Anticommutation bounds for Ising bonds with mixed axes on a pair of edge-sharing tetrahedra

With Pauli matrices X, Y, Z on 6 sites, H is the sum of
−XᵢXⱼ on i–j = 1–4, 1–6, 2–4, 2–6
−3ZᵢZⱼ on i–j = 1–2, 1–3, 2–3, 3–4, 5–6
−YᵢYⱼ on i–j = 1–5, 2–5
Bound its lowest eigenvalue E₀.

Bounds, including those on the stars' eigenvalues, are rounded outwards (lower ones down, upper ones up). Percentages come from the printed bounds.

The 11 terms alone give E₀ ≥ −6×1 − 5×3 = −21. If strings P anticommute in pairs, (Σ cP)² = Σ c². Split H into such groups, and add up their minima:
  −X₁X₄ − 3Z₁Z₃ − Y₁Y₅ ≥ −√11
  −X₁X₆ − 3Z₁Z₂ ≥ −√10
  −X₂X₄ − 3Z₃Z₄ ≥ −√10
  −X₂X₆ − 3Z₂Z₃ − Y₂Y₅ ≥ −√11
  −3Z₅Z₆ ≥ −3
So E₀ ≥ −2×√11 − 2×√10 − 3 ≥ −15.958.

Halving some terms between two groups does better:
  −X₁X₄ − 3Z₁Z₃ − 0.5Y₁Y₅ ≥ −√10.25
  −X₁X₆ − 3Z₅Z₆ − 0.5Y₁Y₅ ≥ −√10.25
  −0.5X₂X₄ − 3Z₁Z₂ − 0.5Y₂Y₅ ≥ −√9.5
  −0.5X₂X₄ − 3Z₃Z₄ ≥ −√9.25
  −X₂X₆ − 3Z₂Z₃ − 0.5Y₂Y₅ ≥ −√10.25
So E₀ ≥ −3×√10.25 − √9.5 − √9.25 ≥ −15.729.

Or split H into stars, each with half of each of one site's bonds. Their lowest eigenvalues are at least −3.202 for {1,2}, −4.5 for {3} and −1.803 for {4,5,6}, so E₀ ≥ −16.313.

From above, take a stabilizer state with Z₁Z₂ = Z₁Z₃ = Z₃Z₄ = Z₅Z₆ = +1. Then Z₂Z₃ = Z₁Z₂·Z₁Z₃ = +1. The other 6 terms average 0, as each anticommutes with one of these (X₁X₄ with Z₁Z₂, X₁X₆ with Z₁Z₂, X₂X₄ with Z₁Z₂, X₂X₆ with Z₁Z₂, Y₁Y₅ with Z₁Z₂, Y₂Y₅ with Z₁Z₂). So E₀ ≤ −5×3 = −15.

Diagonalization certifies −15.34047 ≤ E₀ ≤ −15.34046. Relative to that upper bound, the groups are 2.5% off, the stars 6.3% and the stabilizer state 2.2%. A moment bound minimizes ⟨H⟩ requiring only ⟨O†O⟩ ≥ 0, for O in the span of 1 and:
  the 18 single Paulis (13 moments after symmetry): no gain over −21
  the 11 terms, knowing only which anticommute (Lovász): E₀ ≥ −15.685, 2.2% off
  the terms, with their true products (24 moments): E₀ ≥ −15.578, 1.5% off
  + all strings on a site or bond (58 moments): E₀ ≥ −15.3465, 0.039% off
  + products of touching terms (64 moments): E₀ ≥ −15.34047, <0.001% off
  + products of any two terms (75 moments): E₀ ≥ −15.34047, <0.001% off

Uncertified means of each type of term:
term | Lovász | last relaxation | a ground state
XX | 0.255 | 0.118 | 0.118
ZZ | 0.957 | 0.976 | 0.976
YY | 0.159 | 0.111 | 0.111